Bound states of a waveguide junction with three leads

· · · ↑
A B C D
· ↓ · ↓

A to D are unit squares. Each arrow continues its row or column to infinity. With hard walls, bound the eigenvalues λₙ of −∇² below the continuum.

Bounds are rounded outwards (lower ones down, upper ones up). Gaps and binding energies come from the printed numbers.

The leads are 1 wide, so the continuum's edge is π² = 9.869604. Cutting off the leads and separating these pieces, with Neumann conditions on all sides that aren't entirely wall, can only lower any level that lies below the edge:

piece | size | hard on | levels/π²
A | 1×1 | left, bottom, top | too high: (1/2)² + 1 = 5/4
B | 1×1 | top | 0 + (1/2)² = 1/4; too high: 1 + (1/2)² = 5/4
C | 1×1 | bottom, top | too high: 0 + 1 = 1
D | 1×1 | right | (1/2)² + 0 = 1/4; too high: (1/2)² + 1 = 5/4

With two values below 1, at most two levels lie there. Hard walls around ABCD give 17/16, too high to show binding.

Cut each lead off. A hard wall at the cut raises the levels. A Robin wall with the coefficient κ = √(t − ε), where t is that lead's threshold, can only lower any level that lies below the energy ε. With ε at the edge, finite elements (Lehmann–Goerisch from below, Ritz from above) bracket the count:

lead kept, in widths | Robin levels ≥ | hard levels ≤ | count | time
0 | 6.061, 6.737, 13.15 | 10.49 | 0 to 2 | 0.2 s
1/2 | 7.399, 7.923, 12.05 | 8.171, 8.978, 13.72 | 2 | 0.4 s
3/2 | 7.699, 8.270, 10.44 | 7.740, 8.348, 12.19 | 2 | 0.4 s

Putting ε at each level gives the lower bounds below, and trial tails that decay at the rate κ give the upper ones. Binding is the edge minus the upper bound.

n | κ | lower | upper | binding/edge | gap/binding
1 | 1.466 | 7.71865 | 7.71916 | 21.8% | 0.024%
2 | 1.249 | 8.30678 | 8.30692 | 15.8% | 0.0090%

So exactly two levels lie below the edge. The maps give the trial probabilities in percent (uncertified), with the sign of ψ, or ± where both signs matter.

n = 1, with 18% in the leads:
 3 28 19 32

n = 2, with 26% in the leads:
 +5 +35  ±5 −29